Moment hierarchy for the spin-1/2 Heisenberg model on the hexagonal pyrochlore lattice, J = (0.5, 1)

Spins 1/2 sit on the infinite hexagonal pyrochlore lattice (corner-sharing tetrahedra on the sites of hexagonal diamond). Its 3D cell has eight sites (A1 to A6, B1, B2), and A2(1,1,0) is A2 shifted by (1,1,0) cells. Each cell's 24 bonds form two symmetry classes:
class 1, J₁ = 0.5: A1–A2, A1–A2(1,1,0), A1–A3, A1–A3(1,0,0), A2–A3, A2–A3(0,−1,0), A4–A5, A4–A5(0,1,0), A4–A6, A4–A6(1,1,0), A5–A6, A5–A6(1,0,0) (making sheets)
class 2, J₂ = 1: A1–B1(1,0,0), A1–B2, A2–B1(0,−1,0), A2–B2, A3–B1, A3–B2, A4–B1, A4–B2(0,1,1), A5–B1, A5–B2(0,0,1), A6–B1, A6–B2(−1,0,1) (making a connected net)
H = Σ J Sᵢ·Sⱼ counts each bond once, with ħ = 1. Bound the ground-state energy per site, e.

Bounds and proved ranges are rounded outwards (lower ends down, upper ends up). Gaps and percentages come from the printed numbers.

Let c₁, c₂ be the means of ⟨S·S⟩ over each class. Then e = 0.75 c₁ + 1.5 c₂. Squares give a first bound. Their four-spin terms cancel by S×S = iS, and an unbonded pair is given its extreme S·S.
Let S be A1's spin, and L₁ the sum over A2, A2(1,1,0), A3, A3(1,0,0) and L₂ the sum over B1(1,0,0), B2. For U = −3S − 0.5 L₁ − 0.5 L₂ + iS×(L₁ + L₂) and V = 1.5 + S·(L₁ + L₂),
  0 ≤ U†·U + V² = 9 + 10S·L₁ + 10S·L₂ + L₁² + 2L₁·L₂ + L₂².
On average S·L₁ = 4c₁, S·L₂ = 2c₂, L₁² ≤ 5 + 4c₁, L₁·L₂ ≤ 1 + 4c₂ and L₂² ≤ 2, so 44c₁ + 28c₂ ≥ −18.
Let S be B1's spin, and L₂ the sum over A1(−1,0,0), A2(0,1,0), A3, A4, A5, A6. For U = −3S − 0.5 L₂ + iS×L₂ and V = 1.5 + S·L₂,
  0 ≤ U†·U + V² = 9 + 10S·L₂ + L₂².
On average S·L₂ = 6c₂ and L₂² ≤ 9 + 12c₁, so 12c₁ + 60c₂ ≥ −18.
Multiplying by 0.01172 and 0.01953 and adding gives e ≥ −0.5625 + R, with the remainder R = −0.00004 c₁ + 0.00004 c₂. Since c₁ ≤ 1/4 and c₂ ≥ −3/4, R ≥ −0.00004. So e ≥ −0.5626.

Any state bounds e from above. These repeat a unit along the given cell vectors, perhaps with commuting or disjoint gates on top, so that interval arithmetic can evaluate them on the infinite lattice.
optimized unit | repeated by | e ≤
eight unentangled spins | (1,0,0) (0,1,0) (0,0,1) | −0.2187
eight spins with 24 commuting gates exp(−iθSᶻSᶻ), one a bond, in local axes | (1,0,0) (0,1,0) (0,0,1) | −0.3356
one 16-site cluster | (1,2,0) (1,0,0) (0,0,1) | −0.3256
one 16-site cluster joined by four 4-site gates | (1,2,0) (1,0,0) (0,0,1) | −0.3631

The matrix ⟨P†Q⟩ over any list of operators is positive semidefinite in every state. A ground state averaged over symmetries keeps its energy, so entries can be equated under translations and 24 point operations, and many vanish or coincide by spin symmetries and time reversal. Optimizing over the remaining entries, or moments, is a semidefinite program, whose dual certificate is verified in interval arithmetic. Lists are centred on A1 and B1, with 1 included, and reach is the sum of an operator's sites' distances from the centre, in bonds. For example, with A1, A2, B2 as sites 0 to 2, the matrix's real part, summed over components, includes
P \ Q | S₀ | S₁ | S₂ | iS₀×S₁ | iS₀×S₂
S₀ | 3/4 | c₁ | c₂ | −c₁ | −c₂
S₁ | c₁ | 3/4 | c₂ | c₁ | 0
S₂ | c₂ | c₂ | 3/4 | 0 | c₂
iS₀×S₁ | −c₁ | c₁ | 0 | 3/8 − (1/2)c₁ | (1/2)c₂
iS₀×S₂ | −c₂ | 0 | c₂ | (1/2)c₂ | 3/8 − (1/2)c₂

rung | operators added (how many at each centre) | moments | e ≥ | relative gap to −0.3631 | uncertified c₁, c₂ | seconds
1 | Sᵢ to reach 1 (7+7) | 8 | −0.6563 | 81% | 0.12, −0.50 | <0.1
2 | Sᵢ to reach 3 (73+73) | 117 | −0.6563 | 81% | 0.12, −0.50 | <0.1
3 | Sᵢ·Sⱼ on bonds to reach 4 (48+48) | 267 | −0.4766 | 31% | −0.21, −0.21 | 0.2
4 | Sᵢ×Sⱼ on bonds to reach 3 (30+30) | 419 | −0.4342 | 20% | −0.17, −0.21 | 0.5
5 | rank-2 SᵢSⱼ on bonds to reach 3 (30+30) | 419 | −0.4342 | 20% | −0.17, −0.21 | 0.5
6 | products of spins two steps apart to reach 2 (81+81) | 840 | −0.4301 | 18% | −0.16, −0.21 | 1
7 | three-spin products to reach 2 (60+60) | 1246 | −0.4232 | 17% | −0.18, −0.19 | 2
8 | Sᵢ·Sⱼ on bonds to reach 8 (374+384); three-spin products to reach 3 (140+140) | 4374 | −0.4070 | 12% | −0.13, −0.21 | 73
Rank 2 is the symmetric traceless part of the tensor product, and pairs two steps apart get all three products. Three-spin products live on connected triples, as Sᵢ(Sⱼ·Sₖ) and Sᵢ·(Sⱼ×Sₖ). The levels of a six-arm star require 6c₂ ≥ −2, but rungs 1 and 2 have −3.00 and −3.00. Rung 3 has −1.26.

Starting from rung 7's −0.4232, each group of operators is either dropped or extended by one shell, and the extensions' gains were used to choose rung 8:
operators | e ≥ if dropped | next reach (how many) | moments | e ≥ if extended
Sᵢ | −0.4259 | 4 (155+159) | 2348 | −0.4231
Sᵢ·Sⱼ on bonds | −0.4236 | 5 (102+102) | 1731 | −0.4165
Sᵢ×Sⱼ on bonds | −0.4257 | 4 (48+48) | 1565 | −0.4232
rank-2 SᵢSⱼ on bonds | −0.4232 | 4 (48+48) | 1565 | −0.4232
products of spins two steps apart | −0.4254 | 3 (189+189) | 2464 | −0.4227
three-spin products | −0.4301 | 3 (140+140) | 1720 | −0.4076
Dropping three-spin products costs most, 0.0069 or 11% of that rung's gap. Of the extensions that were run, that of three-spin products gains most, 0.0156 or 26% of that rung's gap. Adding Sᵢ·Sⱼ on bonds gained 0.1797 at first, but only 0.0004 of that is lost by dropping them now.

Rung 8 raises the −0.5626 worked out above to −0.4070, with a separate certificate that isn't printed. So −0.4070 ≤ e ≤ −0.3631, which is 0.1444 to 0.1883 below the unentangled state's −0.2187. Minimizing and maximizing a mean under rung 7 and e ≤ −0.3631 bounds it too.
symmetry-averaged mean | rung 8, uncertified | best trial state | proved range
c₁ | −0.132 | −0.109 | −0.220 to 0.074
c₂ | −0.205 | −0.188 | −0.279 to −0.132
S·S on A1–A6(1,0,0) (2 steps) | 0.062 | not run | ≥ −0.313
S·S on A1–B1 (2 steps) | 0.067 | not run | −0.174 to 0.162
S·S on A1–A5 (3 steps) | −0.036 | not run | ≥ −0.358
S·S on A1–A1(0,1,0) (3 steps) | 0.022 | not run | ≥ −0.600
S·S on A1–A6(1,1,0) (4 steps) | 0.076 | not run | not run

At other values of the spin S, rung 7 and a state with commuting gates, its repeating unit and angles chosen afresh for each row, give these bounds, beside the rung's uncertified means, all divided by S²:
S | e/S² ≥ | e/S² ≤ | relative gap | c₁ | c₂ | S·S on A1–A6(1,0,0)
1 | −1.2792 | −1.1022 | 16% | −0.34 | −0.68 | 0.27
3/2 | −1.1371 | −1.0251 | 11% | −0.18 | −0.67 | 0.32
2 | −1.0684 | −0.9871 | 8.2% | −0.09 | −0.67 | 0.34
5/2 | −1.0281 | −0.9644 | 6.6% | −0.04 | −0.67 | 0.36
3 | −1.0016 | −0.9493 | 5.5% | −0.002 | −0.67 | 0.37